Closed-walk bounds for the Kitaev model on a modulated square-octagon lattice, K = (1, 2, 3)

Spins 1/2, with their three Pauli matrices Γ, sit on an infinite square-octagon lattice with a periodic pattern of couplings. Its 2D cell has eight sites (A1 to A4, B1 to B4), and B2(0,1) is B2 shifted by (0,1) cells. Each cell's twelve bonds form three symmetry classes:
class 1, K₁ = 1: A1–A2, A1–A4, A2–A3, A3–A4 (making squares)
class 2, K₂ = 2: B1–B2, B1–B3, B2–B4, B3–B4 (making squares)
class 3, K₃ = 3: A1–B1, A2–B2(0,1), A3–B4(1,1), A4–B3(1,0) (making dimers)
A site uses a different Γ for each of its bonds in H = Σ K ΓᵢΓⱼ. Bound the ground-state energy per site, e, without assuming a flux sector.

Bounds are rounded outwards (lower ones down, upper ones up), and any percentage after “over” down. Gaps come from the printed bounds.

Kitaev's mapping turns H into free Majorana fermions with conserved bond signs uᵢⱼ = −uⱼᵢ = ±1. For the best signs, e = −⟨|ε|⟩/2, averaged over the eigenvalues ε of Mᵢⱼ = iKuᵢⱼ. Row sums show |ε| ≤ 7. The moments μₙ = ⟨εⁿ⟩ count closed walks, and odd loops cancel against their reverses. Let w₁, w₂, w₃ be the mean product of iu around these loops, from −1 (π flux) to 1:
w₁: B1–B2–B4–B3, one square a cell
w₂: A1–A2–A3–A4, one square a cell
w₃: A1–A2–B2(0,1)–B4(0,1)–A3(−1,0)–A4(−1,0)–B3–B1, two octagons a cell
With ΣK² = 11 at A1 and 17 at B1,
  μ₂ = 14
  μ₄ = 312 + 16w₁ + w₂
  μ₆ = 8210 + 1248w₁ + 60w₂
  μ₈ = 232929 + 63040w₁ + 2656w₂ + 1296w₃

Cauchy–Schwarz gives e ≥ −√μ₂/2 ≥ −1.8709. An even polynomial that touches t = |ε| from above at 5/2 and 5 uses more:
  171875 + 46875t² − 1200t⁴ + 16t⁶ − 168750t = (2t − 5)²(t − 5)²(275 + 60t + 4t²) ≥ 0.
Averaging gives 168750⟨|ε|⟩ ≤ 585085 + 768w₁ − 240w₂, which is at most 586093, at w₁ = 1 and w₂ = −1. So e ≥ −586093/337500 > −1.7366.

For a trial sector, take u = 1 along each bond as listed, but −1 on B1–B3 and A2–B2(0,1), repeated in every cell. Then w₁ = −1, w₂ = −1 and w₃ = −1, and this sector has μ₄ = 295 and μ₆ = 6902. Hölder's inequality gives e ≤ −√(μ₂³/μ₄)/2 ≤ −1.5249, and polynomials under |ε| of degree 8, 12, 16, 20 and 60 give −1.6819, −1.7050, −1.7136, −1.7160 and −1.7182. An uncertified band sum is −1.7182.

Any even polynomial above |ε| on [0, 7] bounds e from below once every loop is given its worst flux. A linear program picks one of each degree, and Sturm's theorem checks it. The last two columns describe the uncertified optimum, and like the gap they use the loop relations.
degree | loop types | e ≥ | with loop relations | relative gap to −1.7182 | touches at t | w₁, w₂, w₃
2 | 0 | −1.8709 | −1.8709 | 8.9% | 3.7 | –
4 | 2 | −1.8080 | −1.8080 | 5.2% | 3.3, 7.0 | −1, −1
6 | 2 | −1.7323 | −1.7323 | 0.82% | 2.3, 5.2 | −0.02, −1
8 | 3 | −1.7262 | −1.7262 | 0.47% | 2.2, 5.0, 7.0 | −0.18, −1, −1
10 | 6 | −1.7218 | −1.7216 | 0.20% | 1.9, 4.2, 5.1 | −0.93, −1, −1
12 | 9 | −1.7209 | −1.7208 | 0.15% | 1.8, 3.7, 5.0, 7.0 | −0.96, −1, −1
14 | 17 | −1.7200 | −1.7191 | 0.052% | 1.6, 2.7, 4.8, 5.3 | −0.98, −0.98, −0.98
16 | 38 | −1.7198 | −1.7188 | 0.035% | 1.6, 2.5, 4.8, 5.2, 7.0 | −0.98, −1, −1
18 | 79 | −1.7197 | −1.7186 | 0.023% | 1.5, 2.4, 4.4, 4.9, 5.3 | −1.00, −1.00, −1.00
20 | 175 | −1.7197 | −1.7185 | 0.017% | 1.4, 2.3, 4.1, 4.8, 5.2, 7.0 | −1.00, −1.00, −1.00
The 11394 loop relations at degree 20 are among the linear inequalities that follow when two loops' signs fix that of a third.

The best lower bound is the table's entry for degree 20 with loop relations, from a separate polynomial that isn't printed. So −1.7185 ≤ e ≤ −1.7182. At degree 20 with the loop relations, w₁ ≥ −0.89 would force e ≥ −1.7181, so over 94% of those squares have π flux; and w₂ ≥ −0.6 would force e ≥ −1.7181, so over 80% of those squares have π flux; and w₃ ≥ −0.93 would force e ≥ −1.7180, so over 96% of those octagons have π flux.